The spin of six strongly repelling electrons on a seven-site cluster with 13 bonds

The seven sites have one orbital each, and the 13 bonds are 1–2–3–4–5–6, 1–5, 2–4, 2–5, 2–7, 3–6, 3–7, 4–6 and 4–7. The Hamiltonian is H = −t Σ hᵢⱼ + U Σ nᵢ↑nᵢ↓, where hᵢⱼ = Σσ (c†ᵢσ cⱼσ + h.c.) hops along a bond. Here t = 1, so energies are in units of t.

This finite Hubbard model holds six electrons, and E(S) is its lowest energy with total spin S. Which spin does the ground state have at large U, and from which U on can that be proved?

Each U that suffices for the proof is rounded up, as are bounds marked ≤. Ratios come from the printed numbers.

The one-electron levels are −3.94523, −1.08564, −0.61803, 0.70367, 1.32719, 1.61803 and 2. The fully polarized state fills the lowest six, for an energy of −2.0000 at any U. There is one hole, and the product of the matrix elements −t is negative around the loop through sites 1, 2 and 5, so Nagaoka's sign condition fails. Let T be the hopping, P project on states with no doubly occupied site, and Q = 1 − P. At U = ∞ only PTP is left.

S | multiplets in P | in Q | lowest of T | lowest of PTP
0 | 35 | 455 | −11.2978 | −3.0435
1 | 63 | 525 | −9.9761 | −2.9379
2 | 35 | 105 | −7.5633 | −2.7634
3 | 7 | 0 | −2.0000 | −2.0000

The singlet wins at U = ∞, and since that state feels no repulsion, its energy E* ≈ −3.0435 is an upper bound at every U. For another spin, let γ be the height of PTP above E*, and κ the depth of T below E*, so that Q(H − E*)Q ≥ U − κ. With B = QTP, the Schur complement shows that this spin lies above E* once U > κ + ‖B(PTP − E*)⁻¹B†‖, and more crudely once U > κ + ‖B‖²/γ. For S = 1 the crude value is about 6.9326 + 23.65/0.1056. Keeping all of QHQ gives the exact U at which the spin passes E*. Each value is rounded up and verified (0.2 s in all), and covers every larger U. S = 3 has no states in Q, and stays above E*.

S | κ | γ | ‖B‖² | U that suffices: crude | with the resolvent | with all of QHQ
1 | 6.9326 | 0.1056 | 23.65 | 231 | 212 | 204
2 | 4.5198 | 0.2801 | 17.14 | 65.8 | 63.9 | 58.3

So the ground state is a singlet for every U ≥ 204. The crude test asks for 1.13 times that, and the resolvent for 1.04 times. The singlet's own energy is lower at finite U, and an upper bound found at one U holds for all smaller U. Using it in place of E* extends the proof a step at a time.

from U | E(0) ≤ | first other spin to reach it | proved down to U
204 | −3.1643 | 1 | 94.5
94.5 | −3.3034 | 1 | 58.2
58.2 | −3.4634 | 1 | 40.2
40.2 | −3.6475 | 1 | 29.5
29.5 | −3.8595 | 1 | 22.4
22.4 | −4.1059 | 1 | 17.4
17.4 | −4.3903 | 1 | 13.7
13.7 | −4.7197 | 1 | 10.8

Together these prove S = 0 for all U ≥ 10.8, where we stop. Uncertified values of E(S) − E*, for the spins that depend on U, are:

U | S = 0 | S = 1 | S = 2
10 | −2.210 | −1.785 | −1.174
20 | −1.182 | −0.918 | −0.504
50 | −0.488 | −0.319 | −0.045
100 | −0.246 | −0.108 | 0.116
200 | −0.123 | −0.002 | 0.198
500 | −0.049 | 0.063 | 0.247
1000 | −0.025 | 0.084 | 0.264

Other electron numbers N < 7 go the same way.

N | E* | other S | κ | γ | ‖B‖² | U with the resolvent | with all of QHQ
2 | −6.4394 (S = 0) | 1 | −1.4085 | 1.4085 | 0.00 | 0 | 0
3 | −6.7483 (S = 1/2) | 3/2 | −1.0994 | 1.0994 | 0.00 | 0 | 0
4 | −6.3834 (S = 1) | 0 | 3.6783 | 0.2627 | 23.74 | 72.9 | 65.4
4 | the same | 2 | −1.4382 | 1.4382 | 0.00 | 0 | 0
5 | −5.1430 (S = 1/2) | 3/2 | 3.7475 | 0.2469 | 18.57 | 74.5 | 68.3
5 | the same | 5/2 | −1.5250 | 1.5250 | 0.00 | 0 | 0